Delsarte–Yudin bounds for 70 axes on ℝP³ with the Riesz repulsion 1/√r

N = 70 undirected axes in ℝ⁴ act as classical particles. Two at an angle θ have the distance r = sin θ. (As unit quaternions they are orientations of a rigid body, and θ is half the rotation angle.) The energy E sums 1/√r over all 2415 pairs, and E₀ is its minimum.

Bounds are rounded outwards (lower ones down, upper ones up). Gaps come from the printed bounds, and shares of the gap are rounded so that they add up.

With t = cos²θ, a pair has f(t) = 1/(1 − t)^(1/4). The zonal polynomials of ℝP³ are P₁ = (4t − 1)/3, P₂ = (16t² − 12t + 1)/5, P₃ = (64t³ − 80t² + 24t − 1)/7, P₄ = (256t⁴ − 448t³ + 240t² − 40t + 1)/9, P₅ = (1024t⁵ − 2304t⁴ + 1792t³ − 560t² + 60t − 1)/11, P₆ = (4096t⁶ − 11264t⁵ + 11520t⁴ − 5376t³ + 1120t² − 84t + 1)/13, … By the addition theorem, each structure factor S_k = 1 + (1/35) Σ_pairs P_k(t) is a sum of squares. For h = Σ c_k P_k,
E = 2450 c₀ − 35 h(1) + Σ_pairs (f − h) + 35 Σ_(k≥1) c_k S_k,
so E₀ ≥ 2450 c₀ − 35 h(1) if h ≤ f and c₁, c₂, … ≥ 0.

Where should h touch f? The uniform moments are ⟨t^j⟩ = 1/4, 1/8, 5/64, 7/128, 21/512, 33/1024, … If S₁ to S_m vanished, a particle's 69 partners would have Σ t^j = 70⟨t^j⟩ − 1 = 33/2, 31/4, 143/32, 181/64, 479/256, 643/512, … up to j = m. Rule m, the Gauss or Radau quadrature for these sums, puts w partners at each root t of a polynomial. As f's derivatives are nonnegative, its Hermite interpolant there is an h ≤ f. Each has c_k ≥ 0, and proves E₀ ≥ 35 Σ w f. The last column is the rule's own 1 + Σ w P_(m+1)(t), which no real configuration can make negative. All entries are calculated from the unrounded t and w.
m | polynomial | t (w) | f(t) | lower bound | S_(m+1)
1 | 46t − 11 | 0.239 (69) | 1.071 | 2585.7 | −12
2 | t(66t − 31) | 0 (33.87), 0.470 (35.13) | 1.000, 1.172 | 2626.2 | −7.6
3 | 96t² − 66t + 5 | 0.087 (48.54), 0.601 (20.46) | 1.023, 1.258 | 2638.75 | −4.5
4 | t(400t² − 352t + 57) | 0 (21.49), 0.214 (33.5), 0.666 (14.01) | 1.000, 1.062, 1.315 | 2642.450 | −1.8
5 | 160t³ − 160t² + 36t − 1 | 0.032 (31.5), 0.283 (25.38), 0.685 (12.12) | 1.008, 1.087, 1.335 | 2643.069 | 2.2
At m = 6, the rule has a root outside (0, 1). Rule 5 has S₇ = 4.7, S₈ = −3.5, S₉ = 2.1, S₁₀ = 0.75, S₁₁ = 1.4.

For an explicit h of degree 5, round the nodes to 0.05, 0.05, 0.3, 0.3, 0.7, 0.7 (doubled where h is tangent). Calculated unrounded and shown to 6 decimals, f's divided differences are
order 0: 1.012906, 1.012906, 1.093265, 1.093265, 1.3512, 1.3512
order 1: 0.266554, 0.321437, 0.390452, 0.644838, 1.126
order 2: 0.219531, 0.27606, 0.635964, 1.202906
order 3: 0.226116, 0.553699, 1.417355
order 4: 0.503974, 1.3287
order 5: 1.268809
h = 1.012906 + 0.266554(t − 0.05) + 0.219531(t − 0.05)² + 0.226116(t − 0.05)²(t − 0.3) + 0.503974(t − 0.05)²(t − 0.3)² + 1.268809(t − 0.05)²(t − 0.3)²(t − 0.7)
= 0.999871 + 0.256269t + 0.057173t² + 0.688544t³ − 1.272359t⁴ + 1.268809t⁵
= 1.107336 + 0.431898 P₁ + 0.254466 P₂ + 0.135345 P₃ + 0.055633 P₄ + 0.01363 P₅.
Here f − h = (t − 0.05)²(t − 0.3)²(t − 0.7)² f⁽⁶⁾(ξ)/720 ≥ 0, h(1) = 1.998308 and E₀ ≥ 2643.03.

Rule 5 violates S₈ ≥ 0. Linear programs go further, with h ≤ f proved in interval arithmetic.
degree | k > 5 held at S_k ≈ 0 | nearest shells t (w) with w ≥ 0.01, uncertified | lower bound | next S_k ≤ −0.002 (k ≤ 20) | seconds
8 | 8 | 0.081 (22.09), 0.307 (21.53), 0.688 (11.78) | 2643.124 | S₉ = −1.8 | 0.04
9 | 8, 9 | 0.157 (17.98), 0.342 (15.72), 0.69 (11.47) | 2643.161 | S₁₀ = −0.0057 | 0.04
10 | 8, 9, 10 | 0.157 (17.96), 0.342 (15.7), 0.69 (11.47) | 2643.161 | S₁₂ = −0.60 | 0.04
12 | 8, 9, 12 | 0.163 (17.62), 0.345 (15.26), 0.69 (11.46) | 2643.162 | S₁₅ = −0.56 | 0.04
20 | 8, 9, 12, 15 | 0.166 (17.2), 0.345 (15.12), 0.69 (11.45) | 2643.162 | – | 0.08

The best of 1000 numerical descents has, numerically, 7 kinds of site, with t from 1×10⁻⁵ to 0.741. Its verified energy gives 2643.162 ≤ E₀ ≤ 2643.326. Random positions average 2687.50, so the correlation energy (the amount that the upper bound saves) is 44.17. Relative to the correlation energy, the gap is 130% at degree 1, 39% at 2, 10% at 3, 2.0% at 4, 0.58% at 5, 0.46% at 8, 0.37% at 9, 0.37% at 10, 0.37% at 12 and 0.37% at 20.

Of the remaining gap of 0.164, Σ (f − h) supplies 59.2% (all shares are uncertified, and from unrounded values). Here the trial's pairs are assigned to the relaxed optimum's nearest shell in t:
r | partners, relaxed | partners, trial | share of gap
0.557 | 11.5 | 11.49 | 47.2%
0.809 | 15.1 | 13.97 | 11.3%
0.913 | 17.2 | 17.83 | 0.7%
0.977 | 6.35 | 7.71 | under 0.1%
0.994 | 18.9 | 18 | under 0.1%
The S_k supply 40.8%, with 2.7% from those that the next table leaves out. Forbidding P_k at degree 20 adds the last column to the relative gap. A 0 means zero within the solvers' tolerance.
k | c_k | relaxed S_k | trial S_k | share of gap | loss
1 | 0.431 | 0 | 6.8×10⁻⁶ | 0.1% | 440%
2 | 0.252 | 0 | 0.00027 | 1.4% | 111%
3 | 0.132 | 0 | 0.00015 | 0.4% | 33%
4 | 0.0533 | 0 | 0.0034 | 3.9% | 9.6%
5 | 0.0128 | 0 | 0.057 | 15.7% | 1.2%
6 | 0 | 2.8 | 3.1 | 0% | 0
7 | 0 | 2.3 | 1.4 | 0% | 0
8 | 0.00131 | 0 | 0.33 | 9.3% | 0.20%
9 | 0.000744 | 0 | 0.46 | 7.3% | 0.082%

No slack term can exceed the gap, so a ground state has every r ≥ 0.27 (by interval bounds on the last f − h; the trial's least is 0.509) and S₁ ≤ 0.164/(35c₁) ≤ 0.011.